A waveguide of width 3 with one bulge

x | 0 | 2 | 3 | 9 | 15 | 18 | 22
ceiling | 3 | 1 | 2 | 4 | 4 | 5 | 3
floor | 0 | 0 | 0 | 0 | 0 | 0 | 0

Two hard walls run straight between these heights, and level beyond them. Bound the eigenvalues λₙ of −∇² below the continuum.

Bounds are rounded outwards (lower ones down, upper ones up), and all levels with the potential V are rounded down. Gaps and percentages come from the printed numbers.

The continuum's edge is π²/9 = 1.096623. A cross-section of width w costs at least V = π²/w², so the lowest level of −f″ + Vf is a lower bound. Trial states f(x) times the local transverse ground state instead see W = V + (π²(a² + ab + b²)/3 + (a − b)²/4)/w², where a and b are the floor's and ceiling's slopes. So every level of −f″ + Wf is an upper bound (Born–Huang).

x | w | a, b | Ww²
0 to 2 | 3 to 1 | 0, −1 | 4π²/3 + 1/4 = 13.41
2 to 3 | 1 to 2 | 0, 1 | 4π²/3 + 1/4 = 13.41
3 to 9 | 2 to 4 | 0, 1/3 | 28π²/27 + 1/36 = 10.26
9 to 15 | 4 | 0, 0 | π² = 9.870
15 to 18 | 4 to 5 | 0, 1/3 | 28π²/27 + 1/36 = 10.26
18 to 22 | 5 to 3 | 0, −1/2 | 13π²/12 + 1/16 = 10.75

At the energy edge − κ², the solution that decays on the left starts with f′/f = κ. By Sturm, a level lies lower exactly if f has a node or ends with f′/f < −κ. In unit steps, integrate with each step's least V at κ = 0.75, and with its largest W at κ = 0.67. The integration carries unrounded values.

to x | w there | least V | f′/f | largest W | f′/f
1 | 2 | 1.097 | 0.750 | 3.352 | 1.594
2 | 1 | 2.467 | 1.340 | 13.409 | 3.570
3 | 2 | 2.467 | 1.387 | 13.409 | 3.572
4 | 7/3 | 1.813 | 1.155 | 2.566 | 1.464
5 | 8/3 | 1.388 | 0.957 | 1.885 | 1.146
6 | 3 | 1.097 | 0.792 | 1.443 | 0.930
7 | 10/3 | 0.888 | 0.649 | 1.140 | 0.752
8 | 11/3 | 0.734 | 0.520 | 0.924 | 0.595
9 | 4 | 0.617 | 0.399 | 0.763 | 0.449
10 | 4 | 0.617 | 0.345 | 0.617 | 0.287
11 | 4 | 0.617 | 0.319 | 0.617 | 0.199
12 | 4 | 0.617 | 0.305 | 0.617 | 0.139
13 | 4 | 0.617 | 0.297 | 0.617 | 0.095
14 | 4 | 0.617 | 0.293 | 0.617 | 0.058
15 | 4 | 0.617 | 0.291 | 0.617 | 0.025
16 | 13/3 | 0.526 | 0.218 | 0.641 | 0.019
17 | 14/3 | 0.453 | 0.110 | 0.547 | −0.084
18 | 5 | 0.395 | −0.032 | 0.471 | −0.299
19 | 9/2 | 0.395 | −0.184 | 0.531 | −0.610
20 | 4 | 0.487 | −0.285 | 0.672 | −1.485
21 | 7/2 | 0.617 | −0.284 | 0.878 | node
22 | 3 | 0.806 | −0.046 | 1.195 | –

The first ends above −0.75 with no node, so no level is below 0.5341. The second has a node, so λ₁ ≤ 0.6478. These and finer steps give these levels, where with V only the first is a bound:

step | levels with V | with W
1 | 0.5463, 0.7061, 0.8685, 1.0529 | 0.6356, 0.7652, 0.9836
1/4 | 0.5705, 0.7192, 0.8999, 1.0846 | 0.6097, 0.7429, 0.9470
1/32 | 0.5781, 0.7236, 0.9095, 1.09253 | 0.6022, 0.7377, 0.9369

Cutting off a lead 1.5 widths down with a Robin wall of coefficient κ leaves a tail that costs at least its threshold minus κ². So λₙ is at least the smaller of that and the cut region's n-th level, which finite elements bound by Lehmann–Goerisch. The same functions, with tails that decay at the rate κ, give upper bounds. Binding is the edge minus the upper bound.

n | κ | lower | upper | binding/edge | gap/binding
1 | 0.7086 | 0.594405 | 0.594406 | 45.8% | 0.00020%
2 | 0.6027 | 0.733266 | 0.733267 | 33.1% | 0.00028%
3 | 0.4086 | 0.929569 | 0.929571 | 15.2% | 0.0012%

Neumann cuts at x = 0 and 22 leave level 4 at or above 1.105, so exactly three levels lie below the edge. Of the binding energies of the first three, in steps of 1/32, V gives 103%, 103% and 112%, and W gives 98%, 99% and 96%. The stepped V also has one spurious level.